# A lower bound from separate bonds, with squares for the couplings between them: one C=C bond and one lone pair of acrylamide with its H6–C1–C2–C3 dihedral at 65°

Acrylamide (C₃H₅NO, SMILES C=CC(N)=O, with its heavy atoms numbered from the left), turned about its C1–C2 bond so that the dihedral H6–C1–C2–C3 is 65° (from 0°). Bond lengths in Å: C1–C2 1.32. We keep 6 electrons in 5 atom-centred combinations of RHF/6-31G orbitals, and freeze the other 32. They are 1 = sp(C1→C2), 2 = sp(C2→C1), 3 = p(N), 4 = p(C1), 5 = p(C2). Only the Coulomb integrals (pp|qq) and the larger exchange integrals (pq|pq) are kept, and the mean field of the others is included in h.

H = Σ h_pq E_pq + ½ Σ (pq|rs) (E_pq E_rs − δ_qr E_ps), where E_pq = a†_p↑ a_q↑ + a†_p↓ a_q↓. It is defined by these rounded integrals, in units of 10 millihartree, with h_pq = h_qp and (pq|rs) = (qp|rs) = (rs|pq). Any others are zero.
h11 = −227, h22 = −241, h33 = −181, h44 = −196, h55 = −218, h12 = −62, h35 = −5, h45 = −14
(11|11) = 84, (11|22) = 55, (11|33) = 16, (11|44) = 62, (11|55) = 40, (22|22) = 85, (22|33) = 20, (22|44) = 41, (22|55) = 61, (33|33) = 60, (33|44) = 15, (33|55) = 22, (44|44) = 60, (44|55) = 33, (55|55) = 59
(14|14) = 7, (25|25) = 7

Proved bounds are rounded outwards, the gaps between them come from the printed numbers, and a number after “at most” is rounded up. Means, estimates and other approximate numbers below are rounded one at a time, so a list of them can miss its exact total in the last digit, and one that shows as zero may just be small. The bounds and gains that are used to compare choices come from unrounded coefficients, so a proof with rounded ones can differ from them. Choices that are combined are tuned again together, so their gains do not simply add.

The aim is to bound the lowest energy E of 6 electrons from below, while solving nothing larger than two orbitals. Write E12 for E_pq with p = 1 and q = 2, n1 = E11, T12 = E12 + E21, d1 = n1 (n1 − 1)/2 for double occupation, and |X|² = X†X.

An exchange integral K = (pq|pq) contributes −½ K n_p n_q − 2K S_p·S_q + K P_pq to H, where S_p is the spin in orbital p and P_pq = (E_pq² + E_qp²)/2 moves a pair. Between fragments, count its first term as part of the Coulomb repulsion.

## Choosing the fragments

Keep together pairs of orbitals that form bonds in the Hartree–Fock state, and give each fragment the number of electrons that it has there, rounded:
A: orbitals 1 and 2, joined by h12 = −62, with two electrons
B: orbital 3, with two electrons
C: orbitals 4 and 5, joined by h45 = −14, with two electrons
Solving each bond in the mean field of the rest gives occupations near m = (1, 1, 2, 0.9, 1.1). The potential that these put on each orbital from the other fragments is (128.65, 140.15, 73.7, 129.5, 141.5). Measure each fragment's excess of electrons Q, and each bond's dipole D, from them:
QA = n1 + n2 − 2, QB = n3 − 2, QC = n4 + n5 − 2
DA = (n1 − n2)/2, DC = (n4 − n5)/2 + 0.1

Then, with the mean field's double counting as the constant,
H = −344.2 + HA + HB + HC + W − 5 T35 − 14 S1·S4 + 7 P14 − 14 S2·S5 + 7 P25
HA = −98.35 n1 − 100.85 n2 + 84 d1 + 85 d2 + 55 n1 n2 − 62 T12
HB = −107.3 n3 + 60 d3
HC = −66.5 n4 − 76.5 n5 + 60 d4 + 59 d5 + 33 n4 n5 − 14 T45
W = 18 QA QB + 49.25 QA QC + QA DC + 18.5 QB QC − 4 QB DA − 7 QB DC + 35 DA DC

## A trial state

Each bond's lowest singlet comes from a 3 × 3 matrix. With the electrons created in the order of their orbitals, up before down, the fragments' states are close to
φA = 44|20⟩ + 50|↑↓⟩ − 50|↓↑⟩ + 45|02⟩, with ⟨HA⟩ ≈ −254.34 and ⟨DA²⟩ ≈ 0.44
φB = |2⟩, with ⟨HB⟩ ≈ −154.60
φC = 25|20⟩ + 50|↑↓⟩ − 50|↓↑⟩ + 40|02⟩, with ⟨HC⟩ ≈ −128.45 and ⟨DC²⟩ ≈ 0.29
From the unrounded means, their product Φ has an energy of about −881.57. Mixing in a little of what the couplings do to it, in amounts that are tuned numerically with the whole of H, gives
ψ = (1 − 0.18 DA DC + 0.08 E53) Φ
and summing exactly over its determinants shows that E ≤ −882.81.

## A first bound

Each T lies between −2 and 2, so the hops between fragments contribute at least −10. Each P_pq − 2 S_p·S_q is at least −1, as its two parts act on different occupations, so the exchange contributes at least −14. W has only cross terms, and since 2xy ≥ −x² − y², it becomes a sum of squares once enough of each Q² and D² is added. What is added is subtracted from that fragment's Hamiltonian. The amounts are tuned numerically. A Q² costs nothing so long as the fragment still prefers its own number of electrons, but a D² costs its mean value, so the tuning keeps those small.

Completing squares exactly, with the last Q eliminated, confirms that
W + 43.2 QA² + 46 QB² + 11.1 QC² + 16.6 DA² + 18.6 DC² ≥ 0.
Subtract from each fragment's Hamiltonian all the terms that were added for it to complete squares, and also μQ, with μ = 15, which changes nothing as the Q add up to zero. Its lowest levels with each number of electrons, rounded down, are then these.

| fragment | 0 | 1 | 2 | 3 | 4 |
| --- | --- | --- | --- | --- | --- |
| A | −142.80 | −193.97 | −261.94 | −228.66 | −212.20 |
| B | −154.00 | −138.30 | −154.60 | none | none |
| C | −14.59 | −86.79 | −135.13 | −134.41 | −109.59 |

Adding the lowest of each gives E ≥ −344.2 − 10 − 14 − 261.94 − 154.6 − 135.13 = −919.87.

The lower bound is at most 37.06 below the upper bound. Evaluating each nonnegative part in ψ shows where that slack lies.

| part | slack |
| --- | --- |
| the bound on the hops | 9.31 |
| the bound on the exchange | 14.00 |
| the quadratic form | 11.44 |
| fragment A, above its lowest level | 0.81 |
| fragment B, above its lowest level | 0.09 |
| fragment C, above its lowest level | 1.40 |
| rounding of the total and of the rows above | 0.01 |

## What to improve

The couplings lower the energy from Φ to ψ by only about 1.24, as they act at second order, while this bound pays for them at first order. The cure is to use squares whose large part gives zero on Φ.

For the hops, it may help to use each bond's bonding and antibonding orbitals, which are nearly full and nearly empty unless the bond is stretched. Name them after the bond, with a star for antibonding. Before normalizing, simple ones are
A = (1, 1) and A* = (1, −1) on orbitals 1 and 2, with ⟨nA*⟩ ≈ 0.01 in φA
C = (3, 4) and C* = (4, −3) on orbitals 4 and 5, with ⟨nC*⟩ ≈ 0.10 in φC
Between the normalized orbitals, the hops are
−4 T(3, C) + 3 T(3, C*)

With the best coefficients, better squares would gain this much (computed, not proved).

| better squares for | gain |
| --- | --- |
| the hops as they stand | 9.49 |
| the hops in terms of bonding and antibonding orbitals | 9.46 |
| the exchange | 12.12 |
| the dipoles | 11.91 |

Combined with the exchange and the dipoles, the two ways of treating the hops would gain about 33.61 and 33.36 in all, when tuned together. Treat the hops as they stand, the exchange and the dipoles.

Besides rounding, two things can make a proof fall short: its tuning leaves safety margins, and it doesn't split a coupling between two fragments if either unrounded part would be under a fifth of it.

## Squares for the charge transfer

Let [Q > 0] and [Q < 0] project on too many and too few electrons in the fragment of orbital p. Removing an electron from p either starts from Q > 0 or ends at Q < 0, so, summing over spin,
|α a_p [Q > 0] + τ a_q|²/α + |α′ a_p† [Q < 0] − τ a_q†|²/α′ = τ T_pq + α n_p [Q > 0] + (τ²/α) n_q + α′ (2 − n_p) [Q < 0] + (τ²/α′)(2 − n_q).
The terms with α and α′ act only on ionized fragments, whose levels have room to come down. A hop's coefficient can be split into a part τ for each of its ends, to use the room in both fragments. With tuned values, and rounding up,
−5 T35 + 40(2 − n3) [QB < 0] + 0.63(2 − n5) ≥ 0

## Squares for the exchange

The spin S_p of one orbital in a bond turns the bond's singlet into its triplet. So does the anti-Hermitian spin current S_pq − S_qp, where S_pq = ½ a_p† σ a_q with σ the Pauli matrices. A combination Y of the two annihilates the singlet if, apart from its sign, the current's coefficient is the covalent amplitude divided by the sum of the ionic ones. Rounding that gives
Y1 = S1 − 0.56(S12 − S21)
Y2 = S2 + 0.56(S12 − S21)

For a spin S_r in another fragment, summing over components, |α Y_p + ½ τ S_r|²/α = τ S_p·S_r + α |Y_p|² + (τ²/4α) S_r², and α can grow until an excited level of p's fragment comes down to its ground state. With tuned values, and rounding up,
−14 S1·S4 + 39|Y1|² + 1.26 S4² ≥ 0
−14 S2·S5 + 47|Y2|² + 1.05 S5² ≥ 0

Removing a pair from orbital p, with b_p = a_p↓ a_p↑, either starts from Q > 0 in its fragment or ends at Q < −1. With brackets for the projectors on these, and e_p = 1 − n_p + d_p for an empty orbital, the squares |α b_p [Q > 0] + τ b_q|²/α + |α′ b_p† [Q < −1] + τ b_q†|²/α′ give, after rounding up,
7 P14 + 38 d1 [QA > 0] + 1.29 d4 + 113 e1 [QA < −1] + 0.44 e4 ≥ 0
7 P25 + 52 d2 [QA > 0] + 0.95 d5 + 36 e2 [QA < −1] + 1.37 e5 ≥ 0

## Squares for the dispersion

Give half of each product of two dipoles to each of its bonds. The terms of W with a dipole are then Σ D V, where the fields are
VA = −4 QB + 17.5 DC
VC = QA − 7 QB + 17.5 DA
D doesn't vanish on a bond's state φ, but the anti-Hermitian current E_pq − E_qp excites φ in nearly the same way. So R = D + y (E_pq − E_qp) nearly annihilates it, when y minimizes the length of Rφ:
RA = DA − 0.44(E12 − E21), with ⟨|RA|²⟩ ≈ 0.000 in φA
RC = DC − 0.32(E45 − E54), with ⟨|RC|²⟩ ≈ 0.005 in φC
The current drops out of the cross term of the square w |R + V/2w|² = w |R|² + D V + V²/4w, because it commutes with V. That replaces D V by −V²/4w, a polarization energy, and subtracts w |R|² from the bond's Hamiltonian. So w can grow until that brings one of the bond's other levels down to φ. Tuning all the coefficients together gives w = 45.1 for A and w = 25.2 for C. What is left of W is its terms with two Q, which we call W′.

## The improved bound

Completing squares exactly, with the last Q eliminated, confirms that
W′ − VA²/180.4 − VC²/100.8 + 25.8 QA² + 5.5 QB² + 23.7 QC² + 3.3 DA² + 1.8 DC² ≥ 0.
Subtract from each fragment's Hamiltonian all the terms that were added for it to complete squares, and also μQ, with μ = −1, which changes nothing as the Q add up to zero. Its lowest levels with each number of electrons, rounded down, are then these.

| fragment | 0 | 1 | 2 | 3 | 4 |
| --- | --- | --- | --- | --- | --- |
| A | −254.20 | −207.10 | −255.93 | −255.09 | −200.60 |
| B | −104.00 | −153.80 | −154.60 | none | none |
| C | −100.14 | −114.63 | −131.61 | −130.01 | −130.31 |

Adding the lowest of each gives E ≥ −344.2 − 255.93 − 154.6 − 131.61 = −886.34.

The lower bound is at most 3.53 below the upper bound. Evaluating each nonnegative part in ψ shows where that slack lies.

| part | slack |
| --- | --- |
| the squares for T35 | 0.08 |
| the squares for S1·S4 | 0.65 |
| the squares for P14 | 0.21 |
| the squares for S2·S5 | 0.54 |
| the squares for P25 | 0.33 |
| the square with RA | 0.03 |
| the square with RC | 0.82 |
| the quadratic form | 0.20 |
| fragment A, above its lowest level | 0.37 |
| fragment B, above its lowest level | 0.00 |
| fragment C, above its lowest level | 0.27 |
| rounding of the total and of the rows above | 0.03 |

## Result

So −886.34 ≤ E ≤ −882.81 is proved for this Hamiltonian. The window is 3.53 wide (about 35 millihartree). Diagonalizing in floating point gives E ≈ −883.38, which isn't part of the proof.

# The same method for two C–C σ bonds and one C–N π bond of propionitrile

Propionitrile (C₃H₅N, SMILES CCC#N, with its heavy atoms numbered from the left). Bond lengths in Å: C1–C2 1.53; C2–C3 1.44; C3–N 1.14. We keep 6 electrons in 6 atom-centred combinations of RHF/6-31G* orbitals, and freeze the other 24. They are 1 = sp(C2→C3), 2 = sp(C3→C2), 3 = sp(C1→C2), 4 = sp(C2→C1), 5 = p(C3), 6 = p(N). Only the Coulomb integrals (pp|qq) and the larger exchange integrals (pq|pq) are kept, and the mean field of the others is included in h. Off-diagonal elements of h that are smaller than 20 millihartree are dropped.

H = Σ h_pq E_pq + ½ Σ (pq|rs) (E_pq E_rs − δ_qr E_ps), where E_pq = a†_p↑ a_q↑ + a†_p↓ a_q↓. It is defined by these rounded integrals, in units of 5 millihartree, with h_pq = h_qp and (pq|rs) = (qp|rs) = (rs|pq). Any others are zero.
h11 = −509, h22 = −534, h33 = −392, h44 = −495, h55 = −461, h66 = −359, h12 = −103, h13 = −11, h14 = −9, h23 = −12, h24 = −12, h34 = −83, h45 = 24, h46 = −6, h56 = −42
(11|11) = 164, (11|22) = 106, (11|33) = 73, (11|44) = 131, (11|55) = 77, (11|66) = 45, (22|22) = 171, (22|33) = 54, (22|44) = 79, (22|55) = 127, (22|66) = 66, (33|33) = 158, (33|44) = 99, (33|55) = 47, (33|66) = 32, (44|44) = 161, (44|55) = 62, (44|66) = 39, (55|55) = 129, (55|66) = 78, (66|66) = 149
(14|14) = 13, (25|25) = 16

The aim is to bound the lowest energy E of 6 electrons from below, while solving nothing larger than two orbitals.

## Choosing the fragments

Keep together pairs of orbitals that form bonds in the Hartree–Fock state, and give each fragment the number of electrons that it has there, rounded:
A: orbitals 1 and 2, joined by h12 = −103, with two electrons
B: orbitals 3 and 4, joined by h34 = −83, with two electrons
C: orbitals 5 and 6, joined by h56 = −42, with two electrons
Solving each bond in the mean field of the rest gives occupations near m = (0.9, 1.1, 1, 1, 0.9, 1.1). The potential that these put on each orbital from the other fragments is (316.3, 312.7, 202.6, 297.65, 309.2, 184.1). Measure each fragment's excess of electrons Q, and each bond's dipole D, from them:
QA = n1 + n2 − 2, QB = n3 + n4 − 2, QC = n5 + n6 − 2
DA = (n1 − n2)/2 + 0.1, DB = (n3 − n4)/2, DC = (n5 − n6)/2 + 0.1

Then, with the mean field's double counting as the constant,
H = −804.84 + HA + HB + HC + W − 11 T13 − 9 T14 − 12 T23 − 12 T24 + 24 T45 − 6 T46 − 26 S1·S4 + 13 P14 − 32 S2·S5 + 16 P25
HA = −192.7 n1 − 221.3 n2 + 164 d1 + 171 d2 + 106 n1 n2 − 103 T12
HB = −189.4 n3 − 197.35 n4 + 158 d3 + 161 d4 + 99 n3 n4 − 83 T34
HC = −151.8 n5 − 174.9 n6 + 129 d5 + 149 d6 + 78 n5 n6 − 42 T56
W = 82.625 QA QB + 76.75 QA QC − 38.25 QA DB + 42.5 QA DC + 45 QB QC + 32.25 QB DA + 19 QB DC − 31.5 QC DA − 11 QC DB − 26.5 DA DB − 21 DA DC − 8 DB DC

## A trial state

Each bond's lowest singlet comes from a 3 × 3 matrix. With the electrons created in the order of their orbitals, up before down, the fragments' states are close to
φA = 39|20⟩ + 50|↑↓⟩ − 50|↓↑⟩ + 48|02⟩, with ⟨HA⟩ ≈ −486.65 and ⟨DA²⟩ ≈ 0.43
φB = 40|20⟩ + 50|↑↓⟩ − 50|↓↑⟩ + 43|02⟩, with ⟨HB⟩ ≈ −426.32 and ⟨DB²⟩ ≈ 0.41
φC = 31|20⟩ + 50|↑↓⟩ − 50|↓↑⟩ + 39|02⟩, with ⟨HC⟩ ≈ −308.03 and ⟨DC²⟩ ≈ 0.33
From the unrounded means, their product Φ has an energy of about −2025.83. Mixing in a little of what the couplings do to it, in amounts that are tuned numerically with the whole of H, gives
ψ = (1 + 0.06 DA DB + 0.06 DA DC + 0.03 DB DC + 0.01 E13 + 0.02 E24 + 0.02 E31 + 0.02 E32 + 0.04 E35 + 0.02 E42 − 0.06 E45 − 0.05 E53 − 0.08 E54 + 0.03 E64) Φ
and summing exactly over its determinants shows that E ≤ −2029.84.

## A first bound

Each T lies between −2 and 2, so the hops between fragments contribute at least −148. Each P_pq − 2 S_p·S_q is at least −1, as its two parts act on different occupations, so the exchange contributes at least −29.

Completing squares exactly, with the last Q eliminated, confirms that
W + 115.3 QA² + 99.9 QB² + 70.1 QC² + 34.1 DA² + 19 DB² + 20.6 DC² ≥ 0.
Subtract from each fragment's Hamiltonian all the terms that were added for it to complete squares, and also μQ, with μ = −16, which changes nothing as the Q add up to zero. Its lowest levels with each number of electrons, rounded down, are then these.

| fragment | 0 | 1 | 2 | 3 | 4 |
| --- | --- | --- | --- | --- | --- |
| A | −493.55 | −450.75 | −501.81 | −452.94 | −498.55 |
| B | −431.60 | −397.13 | −434.39 | −394.32 | −426.10 |
| C | −312.61 | −297.87 | −315.40 | −296.51 | −312.01 |

Adding the lowest of each gives E ≥ −804.84 − 148 − 29 − 501.81 − 434.39 − 315.4 = −2233.44.

The lower bound is at most 203.60 below the upper bound.

| part | slack |
| --- | --- |
| the bound on the hops | 141.39 |
| the bound on the exchange | 29.00 |
| the quadratic form | 30.16 |
| fragment A, above its lowest level | 0.90 |
| fragment B, above its lowest level | 1.13 |
| fragment C, above its lowest level | 1.02 |

## What to improve

The couplings lower the energy from Φ to ψ by only about 4.01, as they act at second order, while this bound pays for them at first order.

For the hops, it may help to use each bond's bonding and antibonding orbitals, which are nearly full and nearly empty unless the bond is stretched. Before normalizing, simple ones are
A = (1, 1) and A* = (1, −1) on orbitals 1 and 2, with ⟨nA*⟩ ≈ 0.01 in φA
B = (1, 1) and B* = (1, −1) on orbitals 3 and 4, with ⟨nB*⟩ ≈ 0.02 in φB
C = (1, 1) and C* = (1, −1) on orbitals 5 and 6, with ⟨nC*⟩ ≈ 0.06 in φC
Between the normalized orbitals, the hops are
−22 T(A, B) − T(A, B*) + 2 T(A*, B) − T(A*, B*) + 9 T(B, C) + 15 T(B, C*) − 9 T(B*, C) − 15 T(B*, C*)

With the best coefficients, better squares would gain this much (computed, not proved).

| better squares for | gain |
| --- | --- |
| the hops as they stand | 67.64 |
| the hops in terms of bonding and antibonding orbitals | 128.34 |
| the exchange | 24.82 |
| the dipoles | 28.66 |

Combined with the exchange and the dipoles, the two ways of treating the hops would gain about 122.98 and 184.38 in all, when tuned together. Treat the hops in terms of bonding and antibonding orbitals, the exchange and the dipoles.

## Squares for the hops that Pauli's principle blocks

A hop τ T between two nearly full orbitals p and q can hardly act. Summing over spin, |α a_p† − τ a_q†|²/α = τ T_pq + α (2 − n_p) + (τ²/α)(2 − n_q), in which both new terms nearly vanish on Φ. Between two nearly empty orbitals, use |α a_p + τ a_q|²/α in the same way. With α tuned, and rounding up,
−22 T(A, B) + 24.6(2 − nA) + 19.68(2 − nB) ≥ 0
−T(A*, B*) + nA* + nB* ≥ 0
9 T(B, C) + 11.4(2 − nB) + 7.11(2 − nC) ≥ 0
−15 T(B*, C*) + 22.5 nB* + 10 nC* ≥ 0

## Squares for the charge transfer

With tuned values, and rounding up,
−T(A, B*) + 2 nA [QA > 0] + 0.5 nB* + 11(2 − nA) [QA < 0] + 0.1(2 − nB*) ≥ 0
2 T(A*, B) + 15 nA* [QA > 0] + 0.27 nB + 5.8(2 − nA*) [QA < 0] + 0.69(2 − nB) ≥ 0
9.5 T(B, C*) + 16.2 nB [QB > 0] + 5.58 nC* + 50(2 − nB) [QB < 0] + 1.81(2 − nC*) ≥ 0
5.5 T(B, C*) + 27 nC* [QC > 0] + 1.13 nB + 6.86(2 − nC*) [QC < 0] + 4.41(2 − nB) ≥ 0
−5 T(B*, C) + 34 nB* [QB > 0] + 0.74 nC + 6.39(2 − nB*) [QB < 0] + 3.92(2 − nC) ≥ 0
−4 T(B*, C) + 3.7 nC [QC > 0] + 4.33 nB* + 24(2 − nC) [QC < 0] + 0.67(2 − nB*) ≥ 0

## Squares for the exchange

The spin S_p of one orbital in a bond turns the bond's singlet into its triplet. So does the anti-Hermitian spin current S_pq − S_qp, where S_pq = ½ a_p† σ a_q with σ the Pauli matrices. A combination Y of the two annihilates the singlet if, apart from its sign, the current's coefficient is the covalent amplitude divided by the sum of the ionic ones. Rounding that gives
Y1 = S1 − 0.57(S12 − S21)
Y2 = S2 + 0.57(S12 − S21)

With tuned values, and rounding up,
−26 S1·S4 + 46.1|Y1|² + 3.67 S4² ≥ 0
−32 S2·S5 + 60.4|Y2|² + 4.24 S5² ≥ 0

Removing a pair from orbital p, with b_p = a_p↓ a_p↑, either starts from Q > 0 in its fragment or ends at Q < −1. With brackets for the projectors on these, and e_p = 1 − n_p + d_p for an empty orbital, the squares |α b_p [Q > 0] + τ b_q|²/α + |α′ b_p† [Q < −1] + τ b_q†|²/α′ give
9 P14 + 48 d1 [QA > 0] + 1.69 d4 + 39 e1 [QA < −1] + 2.08 e4 ≥ 0
4 P14 + 9.4 d4 [QB > 0] + 1.71 d1 + 65 e4 [QB < −1] + 0.25 e1 ≥ 0
16 P25 + 57.7 d2 [QA > 0] + 4.44 d5 + 79.8 e2 [QA < −1] + 3.21 e5 ≥ 0

## Squares for the dispersion

The terms of W with a dipole are then Σ D V, where the fields are
VA = 32.25 QB − 31.5 QC − 13.25 DB − 10.5 DC
VB = −38.25 QA − 11 QC − 13.25 DA − 4 DC
VC = 42.5 QA + 19 QB − 10.5 DA − 4 DB
D doesn't vanish on a bond's state φ, but the anti-Hermitian current E_pq − E_qp excites φ in nearly the same way. So R = D + y (E_pq − E_qp) nearly annihilates it, when y minimizes the length of Rφ:
RA = DA − 0.43(E12 − E21), with ⟨|RA|²⟩ ≈ 0.000 in φA
RB = DB − 0.41(E34 − E43), with ⟨|RB|²⟩ ≈ 0.001 in φB
RC = DC − 0.35(E56 − E65), with ⟨|RC|²⟩ ≈ 0.001 in φC
Tuning all the coefficients together gives w = 86.7 for A, w = 52.1 for B and w = 42.5 for C.

## The improved bound

Completing squares exactly, with the last Q eliminated, confirms that
W′ − VA²/346.8 − VB²/208.4 − VC²/170 + 62.4 QA² + 36.8 QB² + 35.4 QC² + 3 DA² + 2.7 DB² + 2.5 DC² ≥ 0.
Subtract from each fragment's Hamiltonian all the terms that were added for it to complete squares, and also μQ, with μ = −15, which changes nothing as the Q add up to zero. Its lowest levels with each number of electrons, rounded down, are then these.

| fragment | 0 | 1 | 2 | 3 | 4 |
| --- | --- | --- | --- | --- | --- |
| A | −482.35 | −464.20 | −488.99 | −488.15 | −432.91 |
| B | −430.96 | −434.61 | −436.07 | −434.75 | −346.65 |
| C | −262.66 | −317.18 | −319.52 | −318.09 | −273.93 |

Adding the lowest of each gives E ≥ −804.84 − 488.99 − 436.07 − 319.52 = −2049.42.

The lower bound is at most 19.58 below the upper bound.

| part | slack |
| --- | --- |
| the squares for T(A, B) | 0.97 |
| the squares for T(A, B*) | 0.17 |
| the squares for T(A*, B) | 0.52 |
| the squares for T(A*, B*) | 0.04 |
| the squares for T(B, C) | 0.70 |
| the squares for T(B, C*) | 2.82 |
| the squares for T(B*, C) | 2.01 |
| the squares for T(B*, C*) | 1.22 |
| the squares for S1·S4 | 1.63 |
| the squares for P14 | 1.15 |
| the squares for S2·S5 | 2.12 |
| the squares for P25 | 1.25 |
| the square with RA | 0.27 |
| the square with RB | 0.22 |
| the square with RC | 0.23 |
| the quadratic form | 2.37 |
| fragment A, above its lowest level | 0.38 |
| fragment B, above its lowest level | 0.84 |
| fragment C, above its lowest level | 0.67 |

## Result

So −2049.42 ≤ E ≤ −2029.84 is proved for this Hamiltonian. The window is 19.58 wide (about 98 millihartree). Diagonalizing in floating point gives E ≈ −2030.63, which isn't part of the proof.